Bounds on the magnetization curve of the spin-1 Heisenberg antiferromagnet on the columnar dimer square lattice, J = (1/3, 1, 2/3)

Spins 1 sit on the infinite columnar dimer square lattice. Its 2D cell has two sites (A1, A2), and A2(−1,0) is A2 shifted by (−1,0) cells. Each cell's four bonds form three symmetry classes:
class 1, J₁ = 1/3: A1–A2 (making dimers)
class 2, J₂ = 1: A1–A2(−1,0) (making dimers)
class 3, J₃ = 2/3: A1–A1(0,1), A2–A2(0,1) (making chains)
H = Σ J Sᵢ·Sⱼ − h Σ Sᶻᵢ counts each bond once, with ħ = 1. Bound the ground-state energy per site e at every h ≥ 0, and the field h* at which all spins become polarized.

Decimal bounds and ranges are rounded outwards (lower ends down, upper ends up). Gaps and the trial energy's size come from the rounded bounds.

Let c₁, c₂, c₃ be the mean of ⟨S·S⟩ over each class, and m that of ⟨Sᶻ⟩. Then e = (1/6)c₁ + (1/2)c₂ + (2/3)c₃ − hm. A piece with total spin T has Tᶻ ≤ T, so any rising line under its levels, plotted against T, is an operator inequality in Tᶻ. Averaged over the piece's symmetry copies, it holds for these means in any state. S₁, S₂, … are a piece's spins as listed, and a sum of spins shares its letter with its quantum number.

The bond A1–A2 has levels −2, −1, 1 at T = 0, 1, 2, so c₁ ≥ max[−2, 2m − 2, 4m − 3].
The bond A1–A2(−1,0) likewise gives c₂ ≥ max[−2, 2m − 2, 4m − 3].
The bond A1–A1(0,1) likewise gives c₃ ≥ max[−2, 2m − 2, 4m − 3].
(a) On the square {A1, A2(−1,1), A1(0,1), A2(−1,0)} (opposite corners first), K = S₁+S₂, L = S₃+S₄ and T = K+L give K·L = (1/2)T(T+1) − (1/2)L(L+1) − (1/2)K(K+1). Its lowest level for each T is −6, −5, −3, 0, 4 at T = 0, 1, 2, 3, 4, and Tᶻ averages to 4m. So
  2c₂ + 2c₃ ≥ max[−6, 4m − 6, 8m − 7, 12m − 9, 16m − 12].
(b) On the four-arm star {A1, A2, A1(0,1), A1(0,−1), A2(−1,0)}, K = S₂+S₃+S₄+S₅ and T = S₁+K give S₁·K = (1/2)T(T+1) − (1/2)K(K+1) − 1. Its lowest level for each T is −2, −3, −4, −5, −1, 4 at T = 0, 1, 2, 3, 4, 5, and Tᶻ averages to 5m. So
  c₁ + c₂ + 2c₃ ≥ max[−5, 20m − 17, 25m − 21].
(c) The square {A1, A2(0,1), A2, A1(0,1)} (opposite corners first) has the levels of (a), and Tᶻ averages to 4m. So
  2c₁ + 2c₃ ≥ max[−6, 4m − 6, 8m − 7, 12m − 9, 16m − 12].

Minimizing e under these, with c₁ ≤ 1, c₂ ≤ 1, c₃ ≤ 1 and |m| ≤ 1, gives a broken line:
h | optimal c₁, c₂, c₃ | optimal m | e ≥
0 to 2/3 | 0, −1, −2 | 0 | −11/6
2/3 to 8/3 | −1, −1, −3/2 | 1/4 | −5/3 − (1/4)h
8/3 to 4 | −1/2, −1/2, −1 | 1/2 | −1 − (1/2)h
4 to 16/3 | 0, 0, 0 | 3/4 | −(3/4)h
above 16/3 | 1, 1, 1 | 1 | 4/3 − h
As e is concave in h, and its slope is at least −1, only the corners need proof, each by a positive combination of the inequalities:
  h = 0: e = (1/3)(c₂ + c₃) + (1/6)(c₁ + c₂ + 2c₃) ≥ −1 − 5/6 = −11/6
  h = 2/3: e = (1/3)(c₂ + c₃ − 2m) + (1/6)(c₁ + c₂ + 2c₃) ≥ −1 − 5/6 = −11/6
  h = 8/3: e = (1/2)(c₂ + c₃ − 4m) + (1/6)(c₁ + c₃ − 4m) ≥ −7/4 − 7/12 = −7/3
  h = 4: e = (1/2)(c₂ + c₃ − 6m) + (1/6)(c₁ + c₃ − 6m) ≥ −9/4 − 3/4 = −3
  h = 16/3: e = (1/6)(c₁ − 4m) + (1/2)(c₂ − 4m) + (2/3)(c₃ − 4m) ≥ −1/2 − 3/2 − 2 = −4

Trial states give upper bounds. In the cone state the spins have azimuth 0° at A1, 180° at A2, advancing by 0° and 180° per cell along the axes, and one polar angle θ. So e ≤ −(4/3) sin²θ + (4/3) cos²θ − h cos θ, which is least at cos θ = (3/16)h, up to 1.
State 1 has all spins up: c₁ = 1, c₂ = 1, c₃ = 1 and m = 1, so e ≤ 4/3 − h.

The pieces are added one at a time below. Gaps are relative to 1.333, the size of the trial energy at h = 0. The last column is what the inequalities allow once e is at most the trial energy, before that is rounded.
h | e ≥ from bonds | with (a) | with (b) | with (c) | e ≤ | gap | m over its saturated value
0 | −2.667 | −2.167 | −1.834 | −1.834 | −1.333 (cone) | 38% | ≤ 0.38
1 | −2.667 | −2.167 | −1.917 | −1.917 | −1.427 (cone) | 37% | ≤ 0.53
2 | −2.667 | −2.250 | −2.209 | −2.167 | −1.708 (cone) | 34% | ≤ 0.65
3 | −2.834 | −2.584 | −2.584 | −2.500 | −2.177 (cone) | 24% | 0.14 to 0.79
4 | −3.334 | −3.084 | −3.084 | −3.000 | −2.833 (cone) | 13% | 0.37 to 0.88
5 | −3.834 | −3.750 | −3.750 | −3.750 | −3.677 (cone) | 5.5% | 0.67 to 0.97

Above h = 16/3 the lower bound equals the polarized state's energy, so h* ≤ 16/3 < 5.334. The cone is lower than that state up to h = 16/3. So h* = 16/3 exactly.